Which excitation classes a density-matrix bound needs: BeAl⁺, (4e, 8o)

The bond length is set to 2.80 Å. H is the Coulomb Hamiltonian of 4 electrons in the 8 natural orbitals of a ¹A₁ CASSCF/cc-pVTZ solution, with 6 inner orbitals (4 a₁, 1 b₁, 1 b₂) kept full. This finite model is defined by its integrals in double precision, and its lower bounds say nothing about the continuum.

Orbitals (C2v labels; main atomic weights):
1 (a₁): σ; Al 3s 82%, Be 2s 14%
2 (a₁): mixed σ; Be 2s 65%, Al 3p 19%
3 (a₁): σ; Al 3p 41%, Be 2p 38%
4 (b₁), 5 (b₂): π; Al 3p 51%, Be 2p 42%
6 (b₁), 7 (b₂): π*; Be 2p 51%, Al 3p 40%
8 (a₁): σ*; Be 2p 48%, Al 3p 34%, non-valence 13%

The determinant Φ with occupations |22000000⟩ lies at −256.2590 hartree. E is H's lowest singlet eigenvalue, in millihartree (mEh) from there, and −E will be called the correlation energy. If operators are sorted by whether each index is filled or empty in Φ, which classes tighten the lower bound?

Energy bounds are rounded outwards (lower ones down, upper ones up). The gaps and percentages that follow come from the printed numbers.

⟨H⟩ is linear in the one- and two-electron density matrices (the moments), so its minimum under conditions that every state obeys is a lower bound, here certified in interval arithmetic. The minimizing moments are called the optimum. With annihilators a, occupations n = a†a and their total N, ⟨B†B⟩ ≥ 0 for any linear combination B of monomials aa (D), a†a† (Q) or a†a (G). For aaa (T1) or a†aa (T2), the three-electron terms cancel in ⟨B†B + BB†⟩ ≥ 0. The moments are spin-invariant, and obey the sum rules ⟨X(N − 4)⟩ = ⟨XS_z⟩ = 0 for X = 1 or a†a.

Full CI (104 ¹A₁ functions) gives a state Ψ with the leading weights |22000000⟩ 0.853, |20200000⟩ 0.037, |11010100⟩ 0.014, |11001010⟩ 0.014, |11100001⟩ 0.011, |20020000⟩ 0.0098 and occupations 1.895, 1.802, 0.096, 0.054, 0.054, 0.040, 0.040, 0.020. Ψ proves E ≤ −78.8386 and is numerically exact, so a lower bound's gap to that is its own slack. DQG gives E ≥ −82.99 in 0.1 s, a gap of 4.1514 mEh, or 5.3% of the correlation energy.

Write o for an annihilator on the filled orbitals 1 and 2, and v for one on the empty 3, 4, 5, 6, 7 and 8. The column Φ has ⟨B†B⟩, or ⟨B†B + BB†⟩, in Φ for a monomial B on distinct spin orbitals. Moments are uncertified. Barring one class of monomials from the B of DQG gives:
class | monomials | Φ | E ≥ without it | factor on the gap
oo (D) | C(4,2) = 6 | 1 | −103.0 | ×5.82
ov (D) | 4×12 = 48 | 0 | −90.80 | ×2.88
vv (D) | C(12,2) = 66 | 0 | −115.4 | ×8.81
o†o† (Q) | C(4,2) = 6 | 0 | −83.22 | ×1.06
o†v† (Q) | 4×12 = 48 | 0 | −83.13 | ×1.03
v†v† (Q) | C(12,2) = 66 | 1 | −83.22 | ×1.06
o†o (G) | 4×4 = 16 | 0 | −107.5 | ×6.90
o†v (G) | 4×12 = 48 | 0 | −129.1 | ×12.1
v†o (G) | 12×4 = 48 | 1 | −113.4 | ×8.33
v†v (G) | 12×12 = 144 | 0 | −98.52 | ×4.74

Without vv, the optimum violates D, for example on orbitals 2 [mixed σ] and 3 [σ]. Take B₁ = a₂↓a₂↑ and B₂ = a₃↓a₃↑.
rounded mean of | Ψ | optimum
B₁†B₁ = n₂↑n₂↓ | 0.880 | 0.782
B₂†B₂ = n₃↑n₃↓ | 0.042 | 0.033
B₁†B₂ = a†₂↑a†₂↓a₃↓a₃↑ | −0.185 | −0.234
In the last column the cross term's size exceeds the Cauchy–Schwarz limit √(0.782×0.033) = 0.161. For B = B₁ + 3B₂, ⟨B†B⟩ = 0.782 + 9×0.033 − 6×0.234 = −0.325, against 0.148 in Ψ.

Without o†v, the optimum violates G, for example on orbitals 1 [σ], 2 [mixed σ] and 8 [σ*]. Take B₁ = a†₂↑a₈↓ and B₂ = a†₁↑a₂↓.
rounded mean of | Ψ | optimum
B₁†B₁ = (1−n₂↑)n₈↓ = n₈↓ − n₂↑n₈↓ | 0.003 | 0.020
B₂†B₂ = (1−n₁↑)n₂↓ = n₂↓ − n₁↑n₂↓ | 0.028 | 0.008
B₁†B₂ = a†₈↓a₂↑a†₁↑a₂↓ = −a†₁↑a†₈↓a₂↓a₂↑ | 0.000 | 0.042
In the last column the cross term's size exceeds the Cauchy–Schwarz limit √(0.020×0.008) = 0.013. For B = B₁ − B₂, ⟨B†B⟩ = 0.020 + 0.008 − 2×0.042 = −0.056, against 0.031 in Ψ.

Now add one three-index class to DQG. An eigenvalue is the least value of a condition's mean square over B with coefficients of norm 1, here at the DQG optimum (– if above −10⁻⁵).
class | monomials | Φ | eigenvalue | E ≥ | gap closed
ooo (T1) | C(4,3) = 4 | 1 | – | −82.99 | 0%
oov (T1) | C(4,2)×12 = 72 | 0 | – | −82.99 | 0%
ovv (T1) | 4×C(12,2) = 264 | 0 | – | −82.99 | 0%
vvv (T1) | C(12,3) = 220 | 1 | – | −82.99 | 0%
o†oo (T2) | 4×C(4,2) = 24 | 0 | – | −82.99 | 0%
o†ov (T2) | 4×4×12 = 192 | 0 | – | −82.99 | 0%
o†vv (T2) | 4×C(12,2) = 264 | 1 | – | −82.99 | 0%
v†oo (T2) | 12×C(4,2) = 72 | 1 | – | −82.99 | 0%
v†ov (T2) | 12×4×12 = 576 | 0 | −0.0037 | −82.50 | 12%
v†vv (T2) | 12×C(12,2) = 792 | 0 | −0.0022 | −82.81 | 4.3%

Within v†ov, the DQG optimum violates T2, for example on orbitals 2 [mixed σ], 3 [σ] and 8 [σ*]. Take B₁ = a†₃↓a₃↑a₂↑ and B₂ = a†₈↓a₈↑a₂↑ (braces are anticommutators).
rounded mean of | Ψ | DQG
{B₁†, B₁} = n₂↑n₃↑(1−n₃↓) + (1−n₂↑)(1−n₃↑)n₃↓ = n₃↓ + n₂↑n₃↑ − n₂↑n₃↓ − n₃↑n₃↓ | 0.0081 | 0.0065
{B₂†, B₂} = n₂↑n₈↑(1−n₈↓) + (1−n₂↑)(1−n₈↑)n₈↓ | 0.0022 | 0.0007
{B₁†, B₂} = [n₂↑ + (1−n₂↑)]a†₃↑a†₈↓a₈↑a₃↓ = a†₃↑a†₈↓a₈↑a₃↓ | −0.0040 | −0.0037
In the last column the cross term's size exceeds the Cauchy–Schwarz limit √(0.0065×0.0007) = 0.0021. For B = B₁ + 2B₂, ⟨B†B + BB†⟩ = 0.0065 + 4×0.0007 − 4×0.0037 = −0.0055, against 0.0009 in Ψ. Alone, this 2×2 block gives E ≥ −82.90, closing 2.2% of the gap.

Two classes in the same B also bring their cross terms. The best six of the 21 pairs within T1 or T2:
pair | their separate shares | E ≥ | gap closed
o†vv with v†ov | 0% and 12% | −81.80 | 29%
o†ov with v†ov | 0% and 12% | −81.81 | 28%
v†ov with v†vv | 12% and 4.3% | −82.01 | 24%
o†ov with v†vv | 0% and 4.3% | −82.31 | 16%
o†oo with v†ov | 0% and 12% | −82.44 | 13%
v†oo with v†ov | 0% and 12% | −82.48 | 12%

Across o†vv and v†ov, the DQG optimum violates T2, for example on orbitals 2 [mixed σ], 3 [σ] and 8 [σ*]. Take B₁ = a†₂↓a₈↑a₃↑, B₂ = a†₃↓a₈↑a₂↑ and B₃ = a†₈↓a₃↑a₂↑.
rounded mean of | Ψ | DQG
{B₁†, B₁} = (1−n₂↓)n₃↑n₈↑ + n₂↓(1−n₃↑)(1−n₈↑) = n₂↓ − n₂↓n₃↑ − n₂↓n₈↑ + n₃↑n₈↑ | 0.8902 | 0.8853
{B₂†, B₂} = n₂↑(1−n₃↓)n₈↑ + (1−n₂↑)n₃↓(1−n₈↑) | 0.0413 | 0.0455
{B₃†, B₃} = n₂↑n₃↑(1−n₈↓) + (1−n₂↑)(1−n₃↑)n₈↓ | 0.0038 | 0.0038
{B₁†, B₂} = −[n₈↑ + (1−n₈↑)]a†₃↑a†₃↓a₂↓a₂↑ = −a†₃↑a†₃↓a₂↓a₂↑ | 0.1846 | 0.1939
{B₁†, B₃} = [n₃↑ + (1−n₃↑)]a†₈↑a†₈↓a₂↓a₂↑ = a†₈↑a†₈↓a₂↓a₂↑ | −0.0323 | −0.0416
{B₂†, B₃} = −[n₂↑ + (1−n₂↑)]a†₈↑a†₈↓a₃↓a₃↑ = −a†₈↑a†₈↓a₃↓a₃↑ | −0.0084 | −0.0129
For B = B₁ − 5B₂ − 6B₃, the last column gives ⟨B†B + BB†⟩ = 0.8853 + 25×0.0455 + 36×0.0038 − 10×0.1939 + 12×0.0416 − 60×0.0129 = −0.0542, against 0.0971 in Ψ. Alone, this 3×3 block gives E ≥ −82.95, closing 1.0% of the gap.

Across o†ov and v†ov, the DQG optimum violates T2, for example on orbitals 1, 3 [σ]. Take B₁ = a†₁↓a₃↑a₁↑ and B₂ = a†₃↓a₃↑a₁↑.
rounded mean of | Ψ | DQG
{B₁†, B₁} = n₁↑(1−n₁↓)n₃↑ + (1−n₁↑)n₁↓(1−n₃↑) = n₁↓ − n₁↑n₁↓ + n₁↑n₃↑ − n₁↓n₃↑ | 0.0169 | 0.0096
{B₂†, B₂} = n₁↑n₃↑(1−n₃↓) + (1−n₁↑)(1−n₃↑)n₃↓ | 0.0022 | 0.0006
{B₁†, B₂} = −[n₁↑n₃↑ − (1−n₁↑)(1−n₃↑)]a†₃↓a₁↓ = (1 − n₁↑ − n₃↑)a†₃↓a₁↓ | −0.0006 | −0.0044
In the last column the cross term's size exceeds the Cauchy–Schwarz limit √(0.0096×0.0006) = 0.0024. For B = B₁ + 2B₂, ⟨B†B + BB†⟩ = 0.0096 + 4×0.0006 − 4×0.0044 = −0.0056, against 0.0233 in Ψ. Alone, this 2×2 block gains next to nothing.

From the best pair, classes are added according to the eigenvalue that they expose at the last optimum.
added | eigenvalue | spin-adapted operators | E ≥ | gap over −E | DQG gap closed | seconds
o†vv, v†ov | −0.0054 | 318 | −81.80 | 3.8% | 29% | 0.3
o†oo | −0.0050 | 328 | −81.26 | 3.1% | 42% | 0.3
o†ov | −0.0062 | 400 | −80.052 | 1.5% | 71% | 0.5
v†vv | −0.0015 | 706 | −79.195 | 0.45% | 91% | 1.4
v†oo | −0.00026 | 736 | −78.9536 | 0.15% | 97% | 1.6
ooo, oov, ovv, vvv | not calculated | 960 | −78.9536 | 0.15% | 97% | 1.3

With 33% of the operators, o†vv and v†ov bring 29% of what all of T1 and T2 bring.